The fourth gap of the optical superlattice −6 cos 4x − 6 cos 6x − 8 cos 8x

An atom on the infinite line has H = −d²/dx² + V with V = −6 cos 4x − 6 cos 6x − 8 cos 8x, of period π, in recoil units. Bound the gap between bands 4 and 5.

Bounds are rounded outwards (lower ones down, upper ones up). Percentages, and bounds on the gap for this V, come from the printed numbers.

V is even, so by Floquet theory gap n lies between the levels aₙ and bₙ that grow out of cos nx and sin nx. Here they are a₄ and b₄, of period π. Adding the amplitudes gives V ≥ v = −20.

a₄ is the third level among 1, cos 2x, cos 4x, …, where
V × 1 = −6 cos 4x − 6 cos 6x − 8 cos 8x
V cos 2x = −3 cos 2x − 3 cos 4x − 7 cos 6x − 3 cos 8x − 4 cos 10x
V cos 4x = −3 − 3 cos 2x − 4 cos 4x − 3 cos 8x − 3 cos 10x − 4 cos 12x
V cos 6x = −3 − 7 cos 2x − 3 cos 10x − 3 cos 12x − 4 cos 14x
Twice the mean of f(H − E)g, for f and g up to cos 6x, is the matrix

  [−2E, 0, −6, −6]
  [0, 1 − E, −3, −7]
  [−6, −3, 12 − E, 0]
  [−6, −7, 0, 36 − E]

At E = 13.71 its pivots in Gaussian elimination (exact in sign) are −27.4, −12.7, 0.311 and −0.811. As three are negative, min–max gives a₄ < 13.71. On the omitted waves H − E ≥ q² + v − E, where q ≥ 8 is the wave number. So the Schur complement is at least the matrix minus Σ uuᵀ/(q² + v − E), with u each wave's column of couplings. For the lower bound take E = 13.52:

omitted | u | denominator
cos 8x | (−8, −3, −3, 0) | 64 − 20 − 13.52 = 30.48
cos 10x | (0, −4, −3, −3) | 100 − 20 − 13.52 = 66.48
cos 12x | (0, 0, −4, −3) | 144 − 20 − 13.52 = 110.48
cos 14x | (0, 0, 0, −4) | 196 − 20 − 13.52 = 162.48

The entries that change are
(1, 1): −27.04 − 64/30.48 ≈ −29.139738
(1, 2): 0 − 24/30.48 ≈ −0.787402
(1, 3): −6 − 24/30.48 ≈ −6.787402
(2, 2): −12.52 − 9/30.48 − 16/66.48 ≈ −13.055949
(2, 3): −3 − 9/30.48 − 12/66.48 ≈ −3.475781
(2, 4): −7 − 12/66.48 ≈ −7.180505
(3, 3): −1.52 − 9/30.48 − 9/66.48 − 16/110.48 ≈ −2.095477
(3, 4): 0 − 9/66.48 − 12/110.48 ≈ −0.243996
(4, 4): 22.48 − 9/66.48 − 9/110.48 − 16/162.48 ≈ 22.164685

The pivots become −29.1, −13.0, 0.317 and 0.174. As only two are negative, a₄ ≥ 13.52.

b₄ is the second level among sin 2x, sin 4x, sin 6x, …, where
V sin 2x = 3 sin 2x + 3 sin 4x + sin 6x − 3 sin 8x − 4 sin 10x
V sin 4x = 3 sin 2x + 4 sin 4x − 3 sin 8x − 3 sin 10x − 4 sin 12x
V sin 6x = sin 2x − 3 sin 10x − 3 sin 12x − 4 sin 14x
V sin 8x = −3 sin 2x − 3 sin 4x − 3 sin 12x − 3 sin 14x − 4 sin 16x
Up to sin 8x the matrix is

  [7 − E, 3, 1, −3]
  [3, 20 − E, 0, −3]
  [1, 0, 36 − E, 0]
  [−3, −3, 0, 64 − E]

At E = 20.37 its pivots are −13.4, 0.303, 15.5 and −0.604. As two are negative, b₄ < 20.37. For the lower bound take E = 19.97:

omitted | u | denominator
sin 10x | (−4, −3, −3, 0) | 100 − 20 − 19.97 = 60.03
sin 12x | (0, −4, −3, −3) | 144 − 20 − 19.97 = 104.03
sin 14x | (0, 0, −4, −3) | 196 − 20 − 19.97 = 156.03
sin 16x | (0, 0, 0, −4) | 256 − 20 − 19.97 = 216.03

The entries that change are
(1, 1): −12.97 − 16/60.03 ≈ −13.23653
(1, 2): 3 − 12/60.03 ≈ 2.80010
(1, 3): 1 − 12/60.03 ≈ 0.80010
(2, 2): 0.03 − 9/60.03 − 16/104.03 ≈ −0.27373
(2, 3): 0 − 9/60.03 − 12/104.03 ≈ −0.26528
(2, 4): −3 − 12/104.03 ≈ −3.11535
(3, 3): 16.03 − 9/60.03 − 9/104.03 − 16/156.03 ≈ 15.69102
(3, 4): 0 − 9/104.03 − 12/156.03 ≈ −0.16342
(4, 4): 44.03 − 9/104.03 − 9/156.03 − 16/216.03 ≈ 43.81174

The pivots become −13.2, 0.319, 15.7 and 0.217. As only one is negative, b₄ ≥ 19.97.

So 6.26 ≤ b₄ − a₄ ≤ 6.85. With other numbers of waves in each sector:

waves | a₄ | b₄ | uncertainty/gap | time
3 | [12.6, 14.0] | [19.76, 20.66] | 35% | 2 ms
4 | [13.52, 13.71] | [19.97, 20.37] | 9.1% | 2 ms
5 | [13.52, 13.69] | [20.02, 20.20] | 5.4% | 2 ms
6 | [13.53, 13.65] | [20.0537, 20.0566] | 1.9% | 2 ms
7 | [13.55432, 13.55517] | [20.0538, 20.0557] | 0.042% | 2 ms
8 | [13.55439, 13.55471] | [20.05392, 20.05430] | 0.011% | 2 ms
9 | [13.55440, 13.55453] | [20.053944, 20.054007] | 0.0030% | 3 ms
10 | [13.554411, 13.554442] | [20.0539471, 20.0539485] | 0.00050% | 3 ms

The gap therefore lies in [6.4995051, 6.4995375]. Against b₄ ≈ 20.0539, the upper bound from four waves, 20.3662, is 0.3123 too high and the lower one, 19.9714, is 0.0825 too low. Using the smallest denominator throughout would leave it 0.2077 too low. Aronszajn's projection of V − v on the same waves leaves it 0.0695 too low.

Perturbatively, a₄ − b₄ is about twice the amplitude for scattering from wave number −4 to 4. Keeping only forward steps:
−4 → 0 → 4: (−3)×(−3)/16 ≈ 0.5625
−4 → 4: −4
Twice their sum is about −6.88, which is 1.06 times the true value.

Changing one amplitude:

amplitude of cos 8x | a₄ − b₄
8 | [8.02, 8.03]
0 | [0.776, 0.777]
−4 | [−2.86, −2.85]
−8 | [−6.50, −6.49]
−16 | [−13.8, −13.7]
−24 | [−21.1, −21.0]

The change of sign proves that gap 4 closes for some amplitude between −4 and 0.